Weighted clusters for the mixed-field Ising model on a modulated face-centred cubic lattice, J = (1, −0.5), g = 4, h = 1

Spins 1/2 with Pauli matrices X, Y, Z sit on an infinite face-centred cubic lattice with a periodic pattern of couplings. Its 3D cell has four sites (A1 to A3, B), and A2(1,0,0) is A2 shifted by (1,0,0) cells. Each cell's 24 bonds form two symmetry classes:
class 1, J₁ = 1: A1–A2, A1–A2(1,0,0), A1–A2(0,−1,0), A1–A2(1,−1,0), A1–A3, A1–A3(1,0,0), A1–A3(0,0,−1), A1–A3(1,0,−1), A2–A3, A2–A3(0,1,0), A2–A3(0,0,−1), A2–A3(0,1,−1) (making a connected net)
class 2, J₂ = −0.5: A1–B, A1–B(0,−1,0), A1–B(0,0,−1), A1–B(0,−1,−1), A2–B, A2–B(−1,0,0), A2–B(0,0,−1), A2–B(−1,0,−1), A3–B, A3–B(−1,0,0), A3–B(0,−1,0), A3–B(−1,−1,0) (making a connected net)
H = Σ J ZᵢZⱼ − h Σ Xᵢ − g Σ Zᵢ counts each bond once, with g = 4 and h = 1. Bound the ground-state energy per site, e.

Bounds are rounded outwards (lower ones down, upper ones up). Gaps and percentages come from the printed numbers.

Let z₁, z₂ be the means of ⟨ZZ⟩ over each class, x(A), x(B) those of ⟨X⟩ over each letter's sites and m(A), m(B) those of ⟨Z⟩ over each letter's sites. Then e = 3z₁ − 1.5 z₂ − 0.75 x(A) − 0.25 x(B) − 3m(A) − m(B). A site's X term anticommutes with its half of its bonds plus its Z term, of norm 9 at an A site and 7 at a B site. Their squares add, so e ≥ −(3/4)√(1² + 9²) − (1/4)√(1² + 7²) ≥ −8.5594.

Any state bounds e from above. These repeat a unit along the given cell vectors, perhaps with commuting or disjoint gates on top, so that interval arithmetic can evaluate them on the infinite lattice.
optimized unit | repeated by | e ≤
four unentangled spins | (1,0,0) (0,1,0) (0,0,1) | −3.6235
four spins with 24 commuting gates exp(−iθSᶻSᶻ), one a bond, in local axes | (1,0,0) (0,1,0) (0,0,1) | −3.6248
one 16-site cluster | (1,0,1) (1,0,−1) (0,2,0) | −3.6242
one 16-site cluster joined by four 4-site gates | (1,0,1) (1,0,−1) (0,2,0) | −3.6246

For Anderson's cluster bound, spread one cell's total couplings, 12 for z₁, −6 for z₂, −3 for x(A), −1 for x(B), −12 for m(A) and −4 for m(B), over the matching terms in a cluster, to make an operator W. Averaged over its symmetry copies, ⟨W⟩ = 4e in the ground state, so e ≥ λ/4 for its lowest eigenvalue λ. The weights can be tuned, and other terms added with weights that cancel over equivalent places, since neither changes that average. These are six of 50 clusters tried with tuned weights, each the best trade-off of bound and simplicity in its size range, except II, picked as a weaker contrast:
I, a tetrahedron with one of its 24 neighbours: A1, A2, A3, B, A2(0,−1,0)
II, a class-1 square with two of its 26 neighbours: A1, A2, A1(0,1,0), A2(1,0,0), B, B(0,0,−1)
III, a tetrahedron with three of its 24 neighbours: A1, A2, A3, B, A1(−1,0,0), A2(0,−1,0), A3(0,0,−1)
IV, a tetrahedron with three of its 24 neighbours and one further site: A1, A2, A3, B, A1(−1,0,0), A2(0,−1,0), A3(0,0,−1), B(−1,−1,−1)
V, a tetrahedron with six of its 24 neighbours: A1, A2, A3, B, A1(−1,0,0), A2(0,−1,0), A3(0,0,−1), B(−1,0,0), B(0,−1,0), B(0,0,−1)
VI, A1 with its twelve neighbours: A1, B, B(0,−1,0), B(0,0,−1), B(0,−1,−1), A2, A3, A2(1,0,0), A2(0,−1,0), A3(1,0,0), A3(0,0,−1), A2(1,−1,0), A3(1,0,−1)

The table has certified lower bounds on e, with the number of free weights in brackets. The gap is from a row's best bound to the best trial state's energy, relative to that energy's magnitude, 3.6248.
cluster | sites | bonds by class | equal weights | tuned weights | added pair terms | added three-site terms | gap | seconds
I | 5 | 5+3 | −3.7893 | −3.7017 (7) | −3.6624 (20) | −3.6613 (52) | 1.0% | 0.2
II | 6 | 4+8 | −4.1404 | none free | none free | none free | 14% | 0.1
III | 7 | 12+3 | −3.8734 | −3.6465 (4) | −3.6464 (12) | −3.6463 (56) | 0.59% | 0.5
IV | 8 | 12+6 | −3.6464 | −3.6464 (1) | −3.6464 (4) | −3.6463 (18) | 0.59% | 0.4
V | 10 | 12+12 | −3.6805 | −3.6463 (8) | −3.6462 (35) | not run | 0.59% | 2
VI | 13 | 16+20 | −4.3455 | −3.6375 (4) | −3.6349 (12) | not run | 0.28% | 10
On VI, tuned weights close 98% of the gap from −4.3455 and added pair terms 0.36%. The 5 sites of I beat the 6 of II by 0.4791.

Number the sites of III from 1 to 7. Each row's terms share its weight evenly.
for | terms | equal weight | mean in a ground state of that W | tuned weight
z₁ | 1–2, 1–3, 2–3 | 3 | 0.782 | 3.4
z₁ | 1–6, 1–7, 2–5, 2–7, 3–5, 3–6 | 6 | −0.010 | 6
z₁ | 5–6, 5–7, 6–7 | 3 | −0.295 | 2.6
z₂ | 1–4, 2–4, 3–4 | −6 | 0.885 | −6
x(A) | 1, 2, 3 | −1.5 | 0.356 | −1.6
x(A) | 5, 6, 7 | −1.5 | 0.788 | −1.4
x(B) | 4 | −1 | 0.110 | −1
m(A) | 1, 2, 3 | −6 | 0.890 | −3.7
m(A) | 5, 6, 7 | −6 | 0.074 | −8.3
m(B) | 4 | −4 | 0.994 | −4
Equal weights let z₁ be −0.295 on 5–6 but 0.782 on the equivalent 1–2. Tuning gives these two terms the weights 0.87 and 1.1, and both means become −0.206 in a mixture of the tuned W's lowest states. With these rounded weights, interval Cholesky factorization proves W ≥ −14.5861, so e ≥ −3.6466. The table's −3.6465 comes from a separate certificate, with the weights tuned to seven decimals.

The best lower bound is the table's entry for VI with added pair terms, whose certificate isn't printed. So −3.6349 ≤ e ≤ −3.6248. Diagonalizing 16 sites with periods (1,1,1) (1,1,−1) (1,−1,1) gives an uncertified −3.6253.
uncertified mean | optimum of cluster VI | best trial state | difference × coefficient in e
z₁ | −0.2246 | −0.2550 | −0.0912
z₂ | 0.3708 | 0.3576 | 0.0198
x(A) | 0.3359 | 0.2795 | 0.0423
x(B) | 0.1597 | 0.1605 | −0.0002
m(A) | 0.3753 | 0.3623 | 0.0390
m(B) | 0.9871 | 0.9870 | 0.0001
The last column adds up to 0.0098, which differs from cluster VI's gap of 0.0101 owing to rounding.

Retuning cluster V, without added terms, at other values of h gives these bounds, beside some of its uncertified means:
h | e ≥ | x(A) | x(B)
0.25 | −3.5080 | 0.07 | 0.04
0.5 | −3.5328 | 0.15 | 0.08
0.75 | −3.5777 | 0.26 | 0.12
1.25 | −3.7401 | 0.50 | 0.20
1.5 | −3.8563 | 0.59 | 0.23
2 | −4.1370 | 0.71 | 0.30
Used as a trial state at another h, the original ground state has energy e + (−0.75 x(A) − 0.25 x(B))(h − 1), which can't be below that row's bound. Since e ≤ −3.6248, h = 1.25 gives 0.75 x(A) + 0.25 x(B) ≤ (−3.7401 + 3.6248)/(−0.25) ≤ 0.462 and h = 0.75 gives 0.75 x(A) + 0.25 x(B) ≥ (−3.5777 + 3.6248)/0.25 ≥ 0.188.